Positive kernels for the spin-½ chain with Heisenberg couplings 3/(4r² − 1)

Each site n ∈ ℤ has a spin Sₙ of length ½ (ħ = 1), and

H = Σₙ Σᵣ J(r) Sₙ·Sₙ₊ᵣ,

with J(r) = 3/(4r² − 1) for every r ≥ 1. Bound the ground-state energy per site, e, with no cut-off on the range.

Bounds are rounded outwards (lower ones down, upper ones up), and each term of a lower bound, such as the self-energy, is rounded down. Gaps and percentages come from the printed numbers.

For a block of ℓ adjacent spins with total spin T, let Q(ℓ) = T² ≥ 0. Summed over positions, it holds each pair at distance r < ℓ with weight 2(ℓ − r), and each Sₙ² with weight ℓ. Since J = 1, 1/5, 3/35, 1/21, 1/33, 3/143, … is convex, the numbers a(ℓ) = [J(ℓ − 1) − 2J(ℓ) + J(ℓ + 1)]/2 are positive: a(4) = 4/385, a(5) = 4/1001, a(6) = 4/2145, a(7) ≈ 0.000987, …. Per site, the sum of a(ℓ)Q(ℓ) over ℓ ≥ 4 is ½G(0) Sₙ² + Σᵣ G(r) Sₙ·Sₙ₊ᵣ, where G equals J for r ≥ 3 and continues inwards along a straight line, G(2) = 13/105, G(1) = 17/105 and G(0) = 1/5. G is called a positive kernel because this operator is nonnegative. Odd blocks have half-integer spin and Q ≥ 3/4, so it is even at least (3/4)[a(5) + a(7) + …] ≥ 0.0042.

Taking that operator out of H leaves J − G = 88/105 at r = 1 and 8/105 at r = 2, and the self-energy −(1/10) Sₙ² = −3/40. Apart from that constant, this is the sum of the translates of

K = (44/105) (S₁·S₂ + S₂·S₃) + (8/105) S₁·S₃,

and so at least K's lowest level per site. The sectors of K begin at −0.4 for total spin ½ (2 multiplets) and 8/35 ≈ 0.229 for 3/2 (1). So e ≥ −0.4 − 0.075 + 0.0042 = −0.4708.

A matrix-product state of bond dimension 24, with blocks of over 49 spins bounded piecewise by Cauchy–Schwarz, gives e ≤ −0.4170. It has ⟨Q(4)⟩ = 0.76, ⟨Q(5)⟩ = 0.88, ⟨Q(6)⟩ = 0.84, ⟨Q(7)⟩ = 0.92 and ⟨Q(12)⟩ = 0.96. Its Σ a(ℓ)[⟨Q(ℓ)⟩ − min Q(ℓ)] over 4 ≤ ℓ ≤ 49 is 0.0113, which is 21% of the gap from −0.4170 down to −0.4708.

Using only blocks with ℓ ≥ 6 gives G(0), …, G(4) ≈ 0.0769, 0.0676, 0.0583, 0.04895, 0.0396, so J − G ≈ 0.9324, 0.1417, 0.0368, 0.0080. Sharing each remaining term unevenly among its copies on five spins gives

K = 0.2 S₁·S₂ + 0.2662 S₂·S₃ + 0.2662 S₃·S₄ + 0.2 S₄·S₅ + 0.1 S₁·S₃ − 0.0583 S₂·S₄ + 0.1 S₃·S₅ + 0.0184 S₁·S₄ + 0.0184 S₂·S₅ + 0.008 S₁·S₅.

The sectors of K begin at −0.4133 for total spin ½, −0.223 for 3/2 and 11189/40000 ≈ 0.280 for 5/2. So e ≥ −0.4133 − 0.0289 (self-energy) + 0.0012 (odd blocks) − 0.0001 (rounding of the couplings) = −0.4411.

Below, couplings that fit in a cluster are bounded by minimizing over density matrices with equal left and right marginals. The longer ones are each set to their least value, −0.75 J(r), or absorbed in a kernel that equals J at those distances. It is the straight line, or an optimized one that may hold any squares of weighted sums of 25 adjacent spins and reweight the odd blocks. A gap is the distance to −0.4170 as a fraction of |e| ≈ 0.4170.

spins | ΣJ beyond the cluster | bond by bond | gap | straight line | gap | optimized | gap | its time
3 | 0.30 | −0.67501 | 62% | −0.4708 | 13% | −0.470 | 13% | 0.1 s
4 | 0.21 | −0.654 | 57% | −0.4708 | 13% | −0.470 | 13% | 0.1 s
5 | 0.17 | −0.561 | 35% | −0.441 | 5.8% | −0.441 | 5.8% | 0.1 s
6 | 0.14 | −0.553 | 33% | −0.441 | 5.8% | −0.441 | 5.8% | 0.2 s
7 | 0.12 | −0.515 | 24% | −0.431 | 3.4% | −0.431 | 3.4% | 0.5 s
8 | 0.10 | −0.511 | 23% | −0.431 | 3.4% | −0.431 | 3.4% | 0.3 s
9 | 0.088 | −0.491 | 18% | −0.4256 | 2.1% | −0.4254 | 2.0% | 0.5 s
10 | 0.079 | −0.488 | 17% | −0.4256 | 2.1% | −0.4254 | 2.0% | 5 s

Altogether −0.4254 ≤ e ≤ −0.4170. The lower bound comes from the table's optimized entry for nine spins, by a separate certificate that is not printed. On ten spins the optimized kernel leaves a gap of 0.0084, 8.5 times smaller than the 0.0710 from bounding far bonds one by one. The kernels there, and the uncertified means of Sₙ·Sₙ₊ᵣ, are:

r | J | straight-line G | optimized G | mean with the optimized G | in the trial state
0 | – | 0.0206 | 0.0235 | – | –
1 | 1.0 | 0.0193 | 0.0230 | −0.451 | −0.443
2 | 0.20 | 0.0180 | 0.0220 | 0.182 | 0.172
3 | 0.086 | 0.0167 | 0.0206 | −0.160 | −0.137
4 | 0.048 | 0.0154 | 0.0189 | 0.119 | 0.092
5 | 0.030 | 0.0141 | 0.0169 | −0.129 | −0.081
6 | 0.021 | 0.0127 | 0.0149 | 0.119 | 0.063
7 | 0.015 | 0.0114 | 0.0128 | −0.160 | −0.058
8 | 0.012 | 0.0101 | 0.0109 | 0.182 | 0.048
9 | 0.0093 | 0.0088 | 0.0091 | −0.451 | −0.045